The Hartree–Fock weight in HAlF, from energy moments

HAlF lies in the yz plane, with z pointing from Al to F and H on the +y side. It has Al–H = 1.61 Å, Al–F = 1.67 Å and ∠HAlF = 116°. Ĥ is the Coulomb Hamiltonian of 9 electrons (14 more are frozen) in 8 orbitals: 7a′² 8a′² 2a″² 9a′² 10a′¹ of Hartree–Fock (ROHF) in cc-pVDZ, and the 3 virtual combinations closest to the STO-3G space. Its rounded integrals define a finite-basis problem, not the continuum one. Energies are in mEh, with totals counted from E(ROHF) = −341.970 Eh. The spin-averaged Fock levels are 7a′ −661 (84% on F), 8a′ −611 (95% on F), 2a″ −606 (96% on F), 9a′ −490 (58% on H), 10a′ −140 (88% on Al), 3a″ 192 (96% on Al), 11a′ 413 (76% on Al) and 12a′ 490 (73% on Al). Percentages are uncertified weights of orbitals on atoms and, below, of vectors in excitations i → a of the ROHF determinant (only the largest are listed).

ψ is the lowest of 1204 ²A′ states (in Cs), with energy E₀. Bound w = |⟨Φ|ψ⟩|², for the ROHF determinant Φ, from its Lanczos coefficients a_k (diagonal) and b_k, which encode its energy moments, and a sharp floor under the second level. Bounds are rounded outwards. Widths are taken from the printed bounds; other table entries, intermediate steps and diagnostics use unrounded values.

As exceptions, (V/D)², the share of the variance and the share of the slack come from the printed numbers.

The second ²A′ level (81% 9a′ → 10a′), rounded down, is β = 206. A verified Cholesky factorization of Ĥ − β plus a rank-one term proves that only ψ lies below it (this step needs the whole matrix, and is not timed below). So w is Φ's whole weight below 206. These are the heaviest excitations in ψ, each with the norm V and mean energy D of its part of ĤΦ, and the first-order weight (V/D)² (all uncertified):
excitation | coupling V | energy D | (V/D)² | weight in ψ
9a′² → 12a′² | 66 | 1409 | 0.0022 | 0.0026
9a′ → 11a′ | 20 | 596 | 0.0011 | 0.0020
9a′ 10a′ → 3a″² | 22 | 653 | 0.0011 | 0.0016
9a′² → 11a′ 12a′ | 43 | 1384 | 0.00097 | 0.0016
9a′ → 12a′ | 20 | 663 | 0.00091 | 0.0014

Their V² make up 24% of the variance, b₁² = 176.78². With a₁ = 0, Cantelli's inequality gives w ≥ 206²/(206² + 176.78²) ≈ 0.575. Next, a₂ = 1502.59, so the Ritz values are 751.295 ∓ √(751.295² + 176.78²) = −20.52 and 1523.11. As E₀ is below the first, averaging (Ĥ − 1523.11)² in Φ gives w ≤ (176.78² + 1523.11²)/1543.63² ≈ 0.987 (Gauss). For the other side, the pivots of the Lanczos matrix minus β start from d₁ = −206, with d₂ = 1502.59 − 206 + 176.78²/206 = 1448.3. Closing the chain with a* = β + b₂²/d₂ = 206 + 720.23²/1448.3 = 564.2 makes β an eigenvalue, with the levels −44.9, 206 and 1905.7 (Gauss–Radau) and the lowest eigenvector (1, −0.2541, 0.3004). No spectrum with these moments has less weight below β (Chebyshev–Markov–Stieltjes), so w ≥ 1/(1 + 0.2541² + 0.3004²) ≈ 0.865.

Repeating this for 10 steps (9 ms to find a_k and b_k), the lowest levels also enclose E₀ (Lehmann, Ritz). The last column uses the uncertified w = 0.97382:
k | a_k | b_k | d_k | a* | E₀ ≥ | E₀ ≤ | w ≥ | w ≤ | width/(1 − w)
1 | 0 | 177 | −206 | 54 | −151.8 | 0 | 0.575 | 1 | 16
2 | 1503 | 720 | 1448 | 564 | −45.0 | −20.5 | 0.865 | 0.987 | 4.7
3 | 2914 | 1673 | 2350 | 1397 | −31.1 | −23.1 | 0.934 | 0.983 | 1.9
4 | 4176 | 2356 | 2779 | 2204 | −27.6 | −24.0 | 0.955 | 0.980 | 0.95
5 | 5471 | 2919 | 3267 | 2814 | −26.3 | −24.5 | 0.964 | 0.979 | 0.57
6 | 6412 | 3160 | 3598 | 2981 | −25.70 | −24.74 | 0.9688 | 0.9771 | 0.32
7 | 6728 | 2886 | 3748 | 2428 | −25.35 | −24.87 | 0.9718 | 0.9764 | 0.18
8 | 3943 | 2031 | 1515 | 2929 | −25.26 | −24.99 | 0.9726 | 0.9755 | 0.11
9 | 6635 | 3488 | 3706 | 3489 | −25.21 | −25.04 | 0.9731 | 0.9751 | 0.076
10 | 6420 | 3078 | 2930 | 3440 | −25.175 | −25.084 | 0.9734 | 0.9747 | 0.050

At k = 3, 81% of the slack is in the lower bound, whose spectrum puts 0.054 at 206. The true second level has 0.0039, and the heaviest excited levels have 0.0039 at 206 (81% 9a′ → 10a′), 0.0013 at 727 (23% 7a′ → 11a′) and 0.0026 at 935 (15% 9a′² → 10a′ 11a′), uncertified. Lowering β to 90 or 21 would leave w ≥ 0.829 or 0.457. Knowing E₀ = −25.15 would give Eckart's w ≥ 206/231.15 ≈ 0.891, and Gordon's w ≤ 1/(1 + (25.15/176.78)²) ≈ 0.981, and then [0.961, 0.978] at k = 2, [0.9695, 0.9758] at k = 3 and [0.9719, 0.9751] at k = 4.

Varying ∠HAlF, with new orbitals each time:
∠HAlF | b₁ | a₂ | b₂ | β | w ≥ (Cantelli) | w at k = 2 | w later | heaviest excitation
90° | 178 | 1459 | 700 | 163 | 0.457 | [0.815, 0.986] | [0.9686, 0.9733] at k = 8 | 0.36% 9a′ → 12a′
116° | 177 | 1503 | 720 | 206 | 0.575 | [0.865, 0.987] | [0.9718, 0.9764] at k = 7 | 0.26% 9a′² → 12a′²
120° | 177 | 1503 | 723 | 210 | 0.585 | [0.868, 0.987] | [0.9718, 0.9763] at k = 7 | 0.23% 9a′ → 11a′
140° | 177 | 1492 | 735 | 215 | 0.596 | [0.868, 0.987] | [0.9700, 0.9749] at k = 7 | 0.33% 9a′ → 11a′
160° | 176 | 1464 | 747 | 164 | 0.463 | [0.804, 0.987] | [0.9664, 0.9702] at k = 9 | 0.49% 9a′ → 11a′